Weighted clusters for the spin-1/2 ring-exchange model on a modulated body-centred cubic lattice, J = (0.6, 0.8, 1), K = 1

Spins 1/2 sit on an infinite body-centred cubic lattice with a periodic pattern of couplings. Its 3D cell has four sites (A1 to A4), and A3(−1,−1,0) is A3 shifted by (−1,−1,0) cells. Each cell's 16 bonds form three symmetry classes:
class 1, J₁ = 0.6: A1–A3, A1–A3(−1,−1,0), A2–A4, A2–A4(−1,1,0) (making chains)
class 2, J₂ = 0.8: A1–A3(−1,0,0), A1–A3(0,−1,0), A2–A4(−1,0,0), A2–A4(0,1,0) (making chains)
class 3, J₃ = 1: A1–A2, A1–A2(−1,0,0), A1–A2(0,−1,0), A1–A2(−1,−1,0), A3–A4(0,0,1), A3–A4(−1,0,1), A3–A4(0,1,1), A3–A4(−1,1,1) (making sheets)
H = Σ J Sᵢ·Sⱼ + K Σ R counts each bond once, with K = 1 and ħ = 1. Each cell has a term R on the rings A1–A2(−1,−1,0)–A4(−1,0,0)–A2, A1–A2(0,−1,0)–A1(1,−1,0)–A3(0,−1,0), A1–A3(−1,0,0)–A4(−1,0,1)–A3(0,−1,0) and A2–A4(−1,0,0)–A3(0,0,−1)–A4(0,1,0). It is the cyclic permutation of the four spins plus its inverse. Bound the ground-state energy per site, e.

Bounds are rounded outwards (lower ones down, upper ones up). Unless stated otherwise, gaps and percentages come from the printed numbers.

Let c₁, c₂, c₃ be the means of ⟨S·S⟩ over each class and r that of ⟨R⟩ over the rings. Then e = 0.6 c₁ + 0.8 c₂ + 2c₃ + r. One bond has S·S = −3/4, 1/4 at total spin 0, 1, with levels −0.45, 0.15 in class 1; −0.6, 0.2 in class 2; −0.75, 0.25 in class 3. R lies between −2 and 2. Term by term, e ≥ −0.45 − 0.6 − 2 × 0.75 − 2 = −4.5500.

Any state bounds e from above. These repeat a unit along the given cell vectors, perhaps with commuting or disjoint gates on top, so that interval arithmetic can evaluate them on the infinite lattice.
optimized unit | repeated by | e ≤
four unentangled spins | (1,0,0) (0,1,0) (0,0,1) | −0.85 + 10⁻⁶
one 16-site cluster | (2,0,0) (1,0,−1) (0,2,0) | −1.0099
one 16-site cluster joined by four 4-site gates | (2,0,0) (1,0,−1) (0,2,0) | −1.0990

For Anderson's cluster bound, spread one cell's total couplings, 2.4 for c₁, 3.2 for c₂, 8 for c₃ and 4 for r, over the matching terms in a cluster, to make an operator W. Averaged over its symmetry copies, ⟨W⟩ = 4e in the ground state, so e ≥ λ/4 for its lowest eigenvalue λ. The weights can be tuned, and other terms added with weights that cancel over equivalent places, since neither changes that average. These are six of 50 clusters tried with tuned weights, each the best trade-off of bound and simplicity in its size range, except V, picked as a weaker contrast:
I, a class-3 bond with five of its 14 neighbours: A1, A2, A4(−1,0,0), A2(−1,−1,0), A3, A1(1,0,0), A1(0,1,0)
II, A1 with six of its eight neighbours and two further sites: A1, A2(−1,0,0), A2(0,−1,0), A4(−1,0,0), A3(−1,0,0), A3(0,−1,0), A4(−1,0,1), A2, A2(−1,−1,0)
III, A1 with six of its eight neighbours and four further sites: A1, A2(−1,0,0), A2(0,−1,0), A4(−1,0,0), A3(−1,0,0), A3(0,−1,0), A4(−1,0,1), A2, A2(−1,−1,0), A1(1,−1,0), A1(−1,1,0)
IV, A1 with its eight neighbours and four further sites: A1, A2(−1,0,0), A2(0,−1,0), A4(−1,0,0), A3(−1,0,0), A3(0,−1,0), A4(−1,0,1), A2, A2(−1,−1,0), A3, A3(−1,−1,0), A1(1,−1,0), A1(−1,1,0)
V, a square with eight of its 22 neighbours and one further site: A1, A2, A1(1,1,0), A3, A4(−1,0,0), A4(0,1,0), A3(0,0,−1), A1(1,0,0), A1(0,1,0), A3(1,0,0), A3(−1,0,0), A3(0,1,0), A3(0,−1,0)
VI, A1 with its eight neighbours and seven further sites: A1, A2(−1,0,0), A2(0,−1,0), A4(−1,0,0), A2, A2(−1,−1,0), A3(−1,0,0), A3(0,−1,0), A3, A3(−1,−1,0), A1(1,−1,0), A1(−1,1,0), A1(1,0,0), A1(−1,0,0), A1(0,1,0), A1(0,−1,0)

The table has certified lower bounds on e, with the number of free weights in brackets. The gap is from a row's best bound to the best trial state's energy, relative to 1.3490, that state's depth below the infinite-temperature energy 0.25.
cluster | sites | bonds by class | equal weights | tuned weights | added pair terms | added four-site terms | gap | seconds
I | 7 | 1+4+4 | −2.4152 | −2.2601 (5) | −2.2418 (7) | −2.2412 (10) | 85% | 0.1
II | 9 | 2+4+6 | −2.5357 | −2.1546 (4) | −2.1085 (7) | −2.1085 (9) | 75% | 0.3
III | 11 | 2+6+8 | −2.1618 | −1.8348 (7) | −1.8095 (12) | −1.7937 (32) | 51% | 0.9
IV | 13 | 4+6+10 | −2.0683 | −1.7251 (9) | −1.7013 (20) | not run | 45% | 2
V | 13 | 6+8+6 | −2.4979 | −2.1304 (6) | −2.0739 (14) | not run | 72% | 2
VI | 16 | 8+10+14 | −2.1793 | −1.7650 (11) | −1.7452 (28) | not run | 48% | 39
On IV, tuned weights close 35% of the gap from −2.0683 and added pair terms 2.5%. The 11 sites of III beat the 13 of V by 0.2802.

Number the sites of IV from 1 to 13. Each row's terms share its weight evenly.
for | terms | equal weight | mean in a ground state of that W | tuned weight
c₁ | 1–10, 1–11 | 1.2 | −0.145 | 2.07
c₁ | 2–4, 3–4 | 1.2 | −0.047 | 0.33
c₂ | 1–5, 1–6 | 16/15 | 0.013 | 4.69
c₂ | 4–8, 4–9 | 16/15 | −0.403 | −1.22
c₂ | 5–13, 6–12 | 16/15 | −0.193 | −0.27
c₃ | 1–2, 1–3 | 1.6 | −0.085 | 4.02
c₃ | 1–8, 1–9 | 1.6 | −0.062 | 3.66
c₃ | 2–13, 3–12 | 1.6 | −0.576 | −0.24
c₃ | 5–7, 6–7 | 1.6 | −0.356 | 0.17
c₃ | 7–10, 7–11 | 1.6 | −0.162 | 0.39
r | 1–3–12–6, 13–2–1–5 | 2 | −1.356 | 2.2
r | 1–9–4–8 | 1 | −1.608 | 1.26
r | 1–5–7–6 | 1 | −1.114 | 0.54
Equal weights let c₃ be −0.576 on 2–13 but −0.062 on the equivalent 1–8. Tuning gives these two terms the weights −0.12 and 1.8, and both means become −0.162 in a mixture of the tuned W's lowest states. For total Sᶻ = 1/2, 3/2, 5/2, 7/2, 9/2, W's lowest levels are −6.9032, −6.9032, −6.9032, −6.8224, −6.5257, and no other sector goes below the least of them. With these rounded weights, interval Cholesky factorization proves W ≥ −6.9032, so e ≥ −1.7258. The table's −1.7251 comes from a separate certificate, with the weights tuned to seven decimals.

That optimum still tells apart operators that the lattice makes equivalent. Added terms equalize the sets (a), (b) and (c) in turn, each the best of up to four tried, using five of the eleven further free weights.
set | added terms | mean just before its turn | weight
(a) | S·S on 2–3 | 0.041 | −0.17
(a) | S·S on 10–11 | 0.250 | 0.17
(b) | S·S on 2–10, 2–11, 3–10, 3–11 | 0.083 | 0.36
(b) | S·S on 5–8, 5–9, 6–8, 6–9 | −0.005 | −0.36
(c) | S·S on 1–4 | 0.064 | 0.45
(c) | S·S on 1–7 | 0.038 | −0.05
(c) | S·S on 2–5, 3–6 | 0.025 | −0.2
(c) | S·S on 8–10, 9–11 | −0.053 | −0.2
The 13 earlier weights are now 2.19, 0.21, 4.37, −0.74, −0.43, 3.77, 3.94, −0.3, 0.13, 0.46, 2.13, 1.29, 0.58. With this rounding, W ≥ −6.8333, so e ≥ −1.7084, a gain of 0.0174. With unrounded weights, the three steps bring 52%, 26% and 22% of the gain. The table's −1.7013 comes from a separate certificate, with all 20 free weights tuned to seven decimals.

The best lower bound is the table's entry for IV with added pair terms, whose certificate isn't printed. So −1.7013 ≤ e ≤ −1.0990, which is 0.2490 to 0.8513 below the unentangled state's −0.85. Diagonalizing 20 sites with periods (2,−1,0) (1,2,0) (0,0,1) gives an uncertified −1.4024.
uncertified mean | optimum of cluster IV | best trial state | difference × coefficient in e
c₁ | −0.1180 | −0.1933 | −0.0452
c₂ | −0.1849 | −0.2194 | −0.0276
c₃ | −0.1493 | −0.2468 | −0.1950
r | −1.1841 | −0.3140 | 0.8701
The last column adds up to 0.6023, which is cluster IV's gap.

Retuning cluster IV, without added terms, at other values of K gives these bounds, beside its uncertified means:
K | e ≥ | c₁ | c₂ | c₃ | r
0.25 | −1.0965 | −0.28 | −0.26 | −0.32 | −0.31
0.5 | −1.2247 | −0.22 | −0.22 | −0.28 | −0.73
0.75 | −1.4471 | −0.16 | −0.18 | −0.22 | −1.02
1.25 | −2.0290 | −0.12 | −0.20 | −0.12 | −1.25
1.5 | −2.3479 | −0.12 | −0.22 | −0.08 | −1.29
2 | −3.0024 | −0.11 | −0.23 | −0.06 | −1.32
Used as a trial state at another K, the original ground state has energy e + (r)(K − 1), which can't be below that row's bound. Since e ≤ −1.0990, K = 2 gives r ≥ (−3.0024 + 1.0990)/1 ≥ −1.904 and K = 0.25 gives r ≤ (−1.0965 + 1.0990)/(−0.75) ≤ −0.003.